Energy bounds for the spin-1 transverse-field Ising chain with bonds from the substitution A → ABAB, B → AA

An infinite chain has spins Sₙ of length 1 (ħ = 1). A bond of type A adds −0.5 SˣₙSˣₙ₊₁ to H, and one of type B adds −SˣₙSˣₙ₊₁. Each site adds −1.5 Sᶻₙ. The letters are those of the infinite word that A → ABAB, B → AA generates. Bound the ground-state energy per site, e.

Bounds are rounded outwards (lower ones down, upper ones up). Gaps come from the printed bounds.

The word begins ABABAAABABAAABABABABABAB. The letter counts transform by [[2, 2], [2, 0]], with leading eigenvalue 1 + √5, so A and B have frequencies (−1 + √5)/2 and (3 − √5)/2. Counting longer words in the substituted ones gives theirs likewise. Share each term equally among the windows of three spins that hold it. H is the sum of the windows' operators, so e is at least the mean of their lowest levels.

bonds | frequency | operator | lowest level
AA | −2 + √5 | −0.25 Sˣ₁Sˣ₂ − 0.25 Sˣ₂Sˣ₃ − 0.5 Sᶻ₁ − 0.5 Sᶻ₂ − 0.5 Sᶻ₃ | −1.53351
AB | (3 − √5)/2 | −0.25 Sˣ₁Sˣ₂ − 0.5 Sˣ₂Sˣ₃ − 0.5 Sᶻ₁ − 0.5 Sᶻ₂ − 0.5 Sᶻ₃ | −1.59033
BA | (3 − √5)/2 | −0.5 Sˣ₁Sˣ₂ − 0.25 Sˣ₂Sˣ₃ − 0.5 Sᶻ₁ − 0.5 Sᶻ₂ − 0.5 Sᶻ₃ | −1.59033

So e ≥ −1.5770.

On four spins equal shares give −1.5685. Shares may depend on the word, if they still add up along the chain. These optimized and rounded ones do better:

bonds | frequency | operator | lowest level
AAA | (−2 + √5)/2 | −0.1 Sˣ₁Sˣ₂ − 0.3 Sˣ₂Sˣ₃ − 0.1 Sˣ₃Sˣ₄ − 0.05 Sᶻ₁ − 0.7 Sᶻ₂ − 0.7 Sᶻ₃ − 0.05 Sᶻ₄ | −1.5242
AAB | (−2 + √5)/2 | −0.1 Sˣ₁Sˣ₂ − 0.2 Sˣ₂Sˣ₃ − 0.1 Sˣ₃Sˣ₄ − 0.05 Sᶻ₁ − 0.7 Sᶻ₂ − 0.25 Sᶻ₃ − 0.05 Sᶻ₄ | −1.0754
ABA | (3 − √5)/2 | −0.2 Sˣ₁Sˣ₂ − 0.8 Sˣ₂Sˣ₃ − 0.2 Sˣ₃Sˣ₄ − 0.05 Sᶻ₁ − 1.15 Sᶻ₂ − 1.15 Sᶻ₃ − 0.05 Sᶻ₄ | −2.5010
BAA | (−2 + √5)/2 | −0.1 Sˣ₁Sˣ₂ − 0.2 Sˣ₂Sˣ₃ − 0.1 Sˣ₃Sˣ₄ − 0.05 Sᶻ₁ − 0.25 Sᶻ₂ − 0.7 Sᶻ₃ − 0.05 Sᶻ₄ | −1.0754
BAB | (5 − 2√5)/2 | −0.1 Sˣ₁Sˣ₂ − 0.1 Sˣ₂Sˣ₃ − 0.1 Sˣ₃Sˣ₄ − 0.05 Sᶻ₁ − 0.25 Sᶻ₂ − 0.25 Sᶻ₃ − 0.05 Sᶻ₄ | −0.6256

So e ≥ −1.5542.

From above, cut the chain into blocks in symmetrized ground states, so that cut bonds average to zero. For example, open blocks have ground energies −3.021 for A, −3.087 for B, −6.065 for AAA, −6.134 for AAB, −6.136 for ABA and −6.203 for BAB. Optimized cuts give e ≤ −1.535 for blocks of up to 2 spins, −1.5425 for 4, −1.5449 for 6, −1.5460 for 8 and −1.5467 for 10. With up to six, the main blocks are BABAB (26% of the spins), ABABA (24%) and BAAAB (18%). After 6 substitutions A and B become blocks of 1344 and 832 spins that tile the chain with the frequencies of A and B. On them, matrix-product states of bond dimension 16 have energies of at most −2082.55 and −1289.34, so the mean energy over the mean length gives e ≤ −1.5495.

In the optimized lower bounds below, each window may pass to the next any operator on their common spins, which can beat the shares printed above. A gap is the distance to −1.5495, as a fraction of |e| ≈ 1.5495.

spins | words | equal shares | gap | optimized | gap | time
3 | 3 | −1.5770 | 1.8% | −1.55861 | 0.59% | 0.2 s
4 | 5 | −1.5685 | 1.2% | −1.5525 | 0.19% | 0.8 s

Hence −1.5525 ≤ e ≤ −1.5495. The lower bound comes from the optimized windows of four spins in this table, by a separate certificate that is not printed.